Closed-walk bounds for the Kitaev model on a three-coordinated tetragonal net, K = (3, 1)

Spins 1/2, with their three Pauli matrices Γ, sit on an infinite three-coordinated tetragonal net. Its 3D cell has eight sites (A1 to A8), and A5(0,−1,0) is A5 shifted by (0,−1,0) cells. Each cell's twelve bonds form two symmetry classes:
class 1, K₁ = 3: A1–A8, A2–A3, A4–A5, A6–A7 (making dimers)
class 2, K₂ = 1: A1–A2, A1–A6, A2–A4, A3–A5(0,−1,0), A3–A8(−1,0,0), A4–A6(0,0,−1), A5–A7(−1,0,0), A7–A8(0,1,1) (making chains)
A site uses a different Γ for each of its bonds in H = Σ K ΓᵢΓⱼ. Bound the ground-state energy per site, e, without assuming a flux sector.

Bounds are rounded outwards (lower ones down, upper ones up), and any percentage after “over” down. Gaps come from the printed bounds.

Kitaev's mapping turns H into free Majorana fermions with conserved bond signs uᵢⱼ = −uⱼᵢ = ±1. For the best signs, e = −⟨|ε|⟩/2, averaged over the eigenvalues ε of Mᵢⱼ = iKuᵢⱼ. Row sums show |ε| ≤ 5. The moments μₙ = ⟨εⁿ⟩ count closed walks, and odd loops cancel against their reverses. Let w₁, w₂, w₃ be the mean product of iu around these loops, from −1 (π flux) to 1:
w₁: A1–A6–A7–A5(1,0,0)–A4(1,0,0)–A2(1,0,0)–A3(1,0,0)–A8, two octagons a cell
w₂: A1–A2–A4–A6(0,0,−1)–A7(0,0,−1)–A8(0,1,0)–A3(1,1,0)–A5(1,0,0)–A7–A6, four decagons a cell
w₃: A1–A2–A4–A5–A3(0,1,0)–A2(0,1,0)–A1(0,1,0)–A8(0,1,0)–A3(1,1,0)–A5(1,0,0)–A7–A6, eight dodecagons a cell
With ΣK² = 11 at A1,
  μ₂ = 11
  μ₄ = 159
  μ₆ = 2639
  μ₈ = 47167 + 324w₁
  μ₁₀ = 881631 + 19440w₁ + 90w₂
  μ₁₂ = 16980927 + 754272w₁ + 9072w₂ + 1944w₃

Cauchy–Schwarz gives e ≥ −√μ₂/2 ≥ −1.6584. An even polynomial that touches t = |ε| from above at 2 and 4 uses more:
  2816 + 1200t² − 48t⁴ + t⁶ − 3456t = (t − 2)²(t − 4)²(44 + 12t + t²) ≥ 0.
Averaging gives 3456⟨|ε|⟩ ≤ 11023 for any flux. So e ≥ −11023/6912 > −1.5948.

For a trial sector, take u = 1 along each bond as listed, but −1 on A4–A5, repeated in every cell. Then w₁ = −1, w₂ = 1 and w₃ = −1, and this sector has μ₄ = 159 and μ₆ = 2639. Hölder's inequality gives e ≤ −√(μ₂³/μ₄)/2 ≤ −1.4466, and polynomials under |ε| of degree 8, 12, 16, 20 and 32 give −1.5635, −1.5824, −1.5856, −1.5862 and −1.5864. An uncertified band sum is −1.5864.

Any even polynomial above |ε| on [0, 5] bounds e from below once every loop is given its worst flux. A linear program picks one of each degree, and Sturm's theorem checks it. The last two columns describe the uncertified optimum, and like the gap they use the loop relations.
degree | loop types | e ≥ | with loop relations | relative gap to −1.5864 | touches at t | w₁, w₂, w₃
2 | 0 | −1.6584 | −1.6584 | 4.5% | 3.3 | –
4 | 0 | −1.6116 | −1.6116 | 1.6% | 2.9, 5.0 | –
6 | 0 | −1.5908 | −1.5908 | 0.28% | 2.3, 4.2 | –
8 | 1 | −1.5886 | −1.5886 | 0.14% | 2.2, 4.1, 5.0 | −1
10 | 2 | −1.5870 | −1.5870 | 0.038% | 2.1, 3.4, 4.4 | −1, 1
12 | 3 | −1.5868 | −1.5867 | 0.019% | 2.0, 3.3, 4.3, 5.0 | −1, 1, −1
14 | 7 | −1.5866 | −1.5866 | 0.013% | 2.0, 2.9, 3.9, 4.5 | −1, 1, −1
16 | 12 | −1.5865 | −1.5865 | 0.0063% | 1.9, 2.8, 3.8, 4.4, 5.0 | −1, 1, −1
18 | 28 | −1.5865 | −1.5865 | 0.0063% | 1.9, 2.5, 3.4, 3.5, 4.1, 4.5 | −1, 1, −1
20 | 67 | −1.5865 | −1.5865 | 0.0063% | 1.9, 2.5, 3.3, 4.0, 4.1, 4.5, 5.0 | −1, 1, −1
The 1946 loop relations at degree 20 are among the linear inequalities that follow when two loops' signs fix that of a third.

The best lower bound is the table's entry for degree 16, from a separate polynomial that isn't printed. So −1.5865 ≤ e ≤ −1.5864. At degree 20 with the loop relations, w₁ ≥ −0.91 would force e ≥ −1.5863, so over 95% of those octagons have π flux.